A ground-state bootstrap for a spin-½ chain with XXZ, ZXX, ZZ and Z terms

Each site n ∈ ℤ has a spin ½, with Pauli matrices Xₙ, Yₙ, Zₙ, and

H = Σₙ [−XₙXₙ₊₁Zₙ₊₂ − ZₙXₙ₊₁Xₙ₊₂ + 1.5 ZₙZₙ₊₁ + 0.5 Zₙ].

Without a trial state, bound ⟨Zₙ⟩ and the energy per site, e, in every translation-invariant ground state.

Bounds are rounded outwards (lower ones down, upper ones up). Widths and percentages come from the printed bounds.

A ground state is stationary and no local operator A can lower its energy, so ⟨[H, A]⟩ = 0 and ⟨A†[H, A]⟩ ≥ 0. Here

[H, Xₙ] = 2i(0.5Yₙ + 1.5Zₙ₋₁Yₙ + 1.5YₙZₙ₊₁ − Xₙ₋₂Xₙ₋₁Yₙ − YₙXₙ₊₁Xₙ₊₂),
[H, Yₙ] = 2i(−0.5Xₙ − 1.5Zₙ₋₁Xₙ − 1.5XₙZₙ₊₁ + Xₙ₋₂Xₙ₋₁Xₙ − Zₙ₋₂Xₙ₋₁Zₙ − Xₙ₋₁ZₙZₙ₊₁ − Zₙ₋₁ZₙXₙ₊₁ + XₙXₙ₊₁Xₙ₊₂ − ZₙXₙ₊₁Zₙ₊₂),
[H, Zₙ] = 2i(Zₙ₋₂Xₙ₋₁Yₙ + Xₙ₋₁YₙZₙ₊₁ + Zₙ₋₁YₙXₙ₊₁ + YₙXₙ₊₁Zₙ₊₂).

A semidefinite program over locally translation-invariant density matrices on four spins gives only ⟨Zₙ⟩ ≥ −1. Each line adds one equation, or the real part of one inequality, rescaled and with its strings translated to the origin. It was picked for its gain and brevity, from up to 12 violated ones tried at that step. Its value at the previous optimum and the program's new bound follow. Any last steps that gained almost nothing are left out.
- A = 2X₂ − Z₁X₂ − 2iZ₁Y₂: ⟨19Z₁ − 8X₁X₂ − 50Z₁Z₂ − 24Z₁Z₃ + 18X₁X₂Z₃ + 38Z₁X₂X₃ + 12Z₁Z₂Z₃ + 16Z₁X₃X₄ − 8Z₁X₂X₃Z₄ − 8Z₁Z₂X₃X₄⟩ ≥ 20 (was −105.00), and now ⟨Zₙ⟩ ≥ −0.592.
- A = X₁Y₂: ⟨X₁X₂ − Y₁Y₂ + 2Z₁Z₂ − 2X₁X₃ + 2Z₁Z₃ + 3X₁X₂Z₃ − 3Z₁Y₂Y₃ − 2X₁X₂X₃X₄ + 2X₁X₂Y₃Y₄ + 2X₁Z₂X₃Z₄⟩ = 0 (was 1.07), and now ⟨Zₙ⟩ ≥ −0.579.
- A = 2X₁ − X₂ + 2iZ₁Y₂: ⟨13Z₁ − 24X₁X₂ + 12Y₁Y₂ + 54Z₁Z₂ + 12Z₁Z₃ − 18X₁X₂Z₃ − 16X₁Z₂X₃ − 34Z₁X₂X₃ − 8Z₁X₃X₄⟩ ≤ −12 (was −6.43), and now ⟨Zₙ⟩ ≥ −0.560.

Starting afresh from ⟨Zₙ⟩ ≤ 1:
- A = 2X₁ − iY₁Z₂: ⟨9Z₁ + 30Z₁Z₂ + 12Z₁Z₃ − 14X₁X₂Z₃ − 10Z₁X₂X₃ − 8X₁X₂Z₄⟩ ≤ −12 (was 51.00), and now ⟨Zₙ⟩ ≤ 0.493.
- A = X₁ + 2X₂ − 2iZ₁Y₂: ⟨17Z₁ + 12X₁X₂ − 12Y₁Y₂ + 54Z₁Z₂ + 24Z₁Z₃ − 18X₁X₂Z₃ + 8X₁Z₂X₃ − 34Z₁X₂X₃ − 16Z₁X₃X₄⟩ ≤ −24 (was −22.54), and now ⟨Zₙ⟩ ≤ 0.488.
- A = Y₁X₂: ⟨X₁X₂ − Y₁Y₂ + 2Z₁Z₂ − 2X₁X₃ + 2Z₁Z₃ − 3Y₁Y₂Z₃ + 3Z₁X₂X₃ − 2X₁X₂X₃X₄ + 2Y₁Y₂X₃X₄ + 2Z₁X₂Z₃X₄⟩ = 0 (was 0.32), and now ⟨Zₙ⟩ ≤ 0.485.

Starting afresh from e ≤ 2.533:
- A = Y₂ + iZ₁X₂: ⟨2Z₁ + 6Z₁Z₂ + 3Z₁Z₃ − 4X₁X₂Z₃ + 2Y₁Y₂Z₃ − 6Z₁X₂X₃ + 2Z₁Y₂Y₃ − 2Z₁X₃X₄⟩ ≤ −3 (was 16.00), and now e ≤ 0.258.
- A = X₁X₂ − iX₁Y₂ + iY₁X₂: ⟨Z₁ + 9Z₁Z₂ − 6Z₁Z₃ − 8X₁X₂Z₃ − 2Y₁Y₂Z₃ − 8Z₁X₂X₃ − 2Z₁Y₂Y₃ + 2X₁X₂Z₄ + 2Z₁X₃X₄ − 2X₁X₂Z₃Z₄ + 2Z₁Z₂X₃X₄⟩ ≤ 0 (was 6.59), and now e ≤ 0.147.
- A = 2X₁ − iY₁Z₂: ⟨9Z₁ + 30Z₁Z₂ + 12Z₁Z₃ − 14X₁X₂Z₃ − 10Z₁X₂X₃ − 8X₁X₂Z₄⟩ ≤ −12 (was 11.17), and now e ≤ −0.232.

The state may be averaged over complex conjugation and over the Pauli strings that commute with H, which settles many equations. With the remaining ones that fit the window (for single strings A within it), and the inequalities of all A on k adjacent spins, the bounds are as follows. Widths are those of e, relative to the estimate |e| ≈ 1.71687 from the trial state below.

spins | k | equations | ⟨Zₙ⟩ | e | width / |e| | time
3 | 1 | 0 | −0.662 to 0.547 | −2.513 to 0.068 | 150% | 0.06 s
4 | 2 | 2 | −0.550 to 0.482 | −1.915 to −0.566 | 79% | 0.09 s
5 | 3 | 10 | −0.378 to 0.282 | −1.850 to −1.103 | 44% | 0.6 s
6 | 3 | 46 | −0.347 to 0.239 | −1.7753 to −1.152 | 36% | 6 s

A matrix-product state of bond dimension 32 has ⟨Zₙ⟩ = −0.1697 and proves e ≤ −1.71687. On six spins:

conditions | ⟨Zₙ⟩
equations only | −0.751 to 0.865
equations, k = 1 | −0.529 to 0.449
equations, k = 2 | −0.481 to 0.374
equations, k = 3 | −0.347 to 0.239
e ≤ −1.71687 only | −0.272 to 0.029
equations, k = 3, e ≤ −1.71687 | −0.266 to −0.021

The interval from commutators, of width 0.586, is 1.9 times wider than the one from the trial energy, of width 0.301. On six spins positivity alone gives e ≥ −1.7853, and commutators raise that to −1.7753, closing about 15% of its gap to −1.71687. Without a trial state, the best bounds are −0.347 ≤ ⟨Zₙ⟩ ≤ 0.239 and −1.7753 ≤ e ≤ −1.152. They come from the first table's row for six spins. The programs' certificates are not printed.